How a potential on O5 polarizes the rest of boroxine

Boroxine, B₃H₃O₃, is the planar ring O–BH–O–BH–O–BH, numbered 1 to 6 in that order. The ring atoms lie on a circle in the yz plane, with z pointing from its centre to O1 and numbers increasing from +z towards +y, and outside bonds are radial. Its bonds, and their symmetric copies, are O1–B2 = 1.37 and B–H = 1.19 Å. Ĥ is the Coulomb Hamiltonian of 6 π electrons (36 more are frozen) in 6 orbitals: π₁² π₂² π₃² of Hartree–Fock (RHF) in cc-pVDZ, and the 3 virtual π combinations closest to the STO-3G space. Its rounded integrals define a finite-basis problem, not the continuum one. Energies are in Eh, with totals counted from E(RHF) = −300.708 Eh. The Fock levels are π₁ −0.640, π₂ −0.544, π₃ −0.544, π₄ 0.231, π₅ 0.231 and π₆ 0.352. Percentages are uncertified weights of vectors in excitations i → a of the RHF determinant (only the largest are listed).

ψ is the lowest of 95 ¹A₁ states (in C₂v), with energy E₀. Let O_b be the number of π electrons on atom b, in Löwdin-orthogonalized projections of the valence STO-3G functions. Adding −εO_a to Ĥ, where a is O5, changes ⟨O_b⟩ by εR_b to first order. Bound R_b, first when b is B2. Bounds are rounded outwards. Widths are taken from the printed bounds; other table entries, intermediate steps and diagnostics use unrounded values.

As an exception, the self-response's ratio to the uncoupled one comes from the printed numbers. Its range is rounded outwards.

R_b = 2⟨f|K⁻¹|g⟩, where K = Ĥ − E₀, and f and g are the parts of O_aψ and O_bψ orthogonal to ψ. An untimed diagonalization, then verified, supplies ψ and the gap in K ⪰ Δ for each symmetry in which f has a part:
symmetry | states | lowest state | Δ | f consists of | ‖f‖ | ‖g‖ | ⟨f, g⟩
¹A₁ | 94 | 42% π₃ → π₅ | 0.478 | 34% π₂ → π₄ and 32% π₁ → π₆ | 0.3624 | 0.3658 | −0.0672
¹B₂ | 80 | 46% π₂ → π₅ | 0.411 | 60% π₂ → π₆ and 16% π₁ → π₄ | 0.3665 | 0.3766 | 0.0579

For any x and y, with residuals r = f − Kx and s = g − Ky, J = ⟨f, y⟩ + ⟨x, s⟩ is off by ⟨r|K⁻¹|s⟩. As ‖2K⁻¹ − 1/Δ‖ ≤ 1/Δ, R_b lies in 2J + (⟨r, s⟩ ± ‖r‖‖s‖)/Δ, summed over symmetries (Barnsley–Robinson). With x = y = 0 this is (−0.06723 ± 0.3624×0.3658)/0.478 + (0.05790 ± 0.3665×0.3766)/0.411 ≈ [−0.62, 0.62]. Taking x = f/ω, with f's mean excitation energy ω = 0.579 and 0.587, and y likewise, gives −0.0675 + (−0.004923 ± 0.07799×0.08131)/0.478 + (0.0007704 ± 0.05377×0.06353)/0.411 ≈ [−0.098, −0.054]. Later rows make J stationary in larger spaces: the span of O_cψ over all atoms c, or excitations of the determinant. Widths are relative to the uncertified R_b = −0.0818.
x and y | dimension | ms | 2J | centre shift | ± | R_b | relative width | R_a
x = y = 0 | 0 | 0.5 | 0 | 0.0002 | 0.613 | [−0.62, 0.62] | 1520% | [0.00, 1.21]
x ∝ f, y ∝ g | 2 | 0.4 | −0.0675 | −0.0084 | 0.0216 | [−0.098, −0.054] | 54% | [0.911, 0.951]
span of all O_cψ | 5 | 0.8 | −0.0688 | −0.0088 | 0.0199 | [−0.098, −0.057] | 50% | [0.912, 0.951]
singles | 9 | 0.8 | −0.056 | −0.021 | 0.177 | [−0.26, 0.11] | 452% | [0.81, 1.16]
up to doubles | 54 | 0.6 | −0.075 | −0.008 | 0.051 | [−0.14, −0.03] | 134% | [0.90, 1.01]
up to triples | 119 | 0.7 | −0.08062 | −0.00288 | 0.00431 | [−0.0879, −0.0791] | 11% | [0.9313, 0.9399]
up to quadruples | 164 | 0.7 | −0.081754 | −0.000144 | 0.000278 | [−0.08218, −0.08161] | 0.70% | [0.93289, 0.93354]
up to quintuples | 173 | 0.7 | −0.0818002 | −0.0000133 | 0.0000133 | [−0.081827, −0.081800] | 0.033% | [0.932989, 0.933016]

The 5 vectors made from the correlated ψ give an interval 2.7 times narrower than the 54 excitations of the determinant.

For all atoms, beside the uncertified sum over uncoupled RHF orbitals:
b | bonds from O5 | ⟨f, g⟩ | uncoupled | x ∝ f, y ∝ g | span of all O_cψ | up to quintuples | first of all the trial spaces to fix the sign
O5 | 0 | 0.2657 | 0.645 | [0.911, 0.951] | [0.912, 0.951] | [0.932989, 0.933016] | x ∝ f, y ∝ g
B4, B6 | 1 | −0.1251 | −0.287 | [−0.453, −0.408] | [−0.450, −0.409] | [−0.431926, −0.431898] | x ∝ f, y ∝ g
O1, O3 | 2 | −0.0030 | −0.023 | [−0.018, 0.022] | [−0.018, 0.021] | [0.006304, 0.006331] | up to triples
B2 | 3 | −0.0093 | −0.025 | [−0.098, −0.054] | [−0.098, −0.057] | [−0.081827, −0.081800] | x ∝ f, y ∝ g

The signs provably alternate with the number of bonds. The uncoupled estimate has the wrong sign at O1. By the best bounds on R_a, the self-response is 1.44 to 1.45 times the uncoupled one.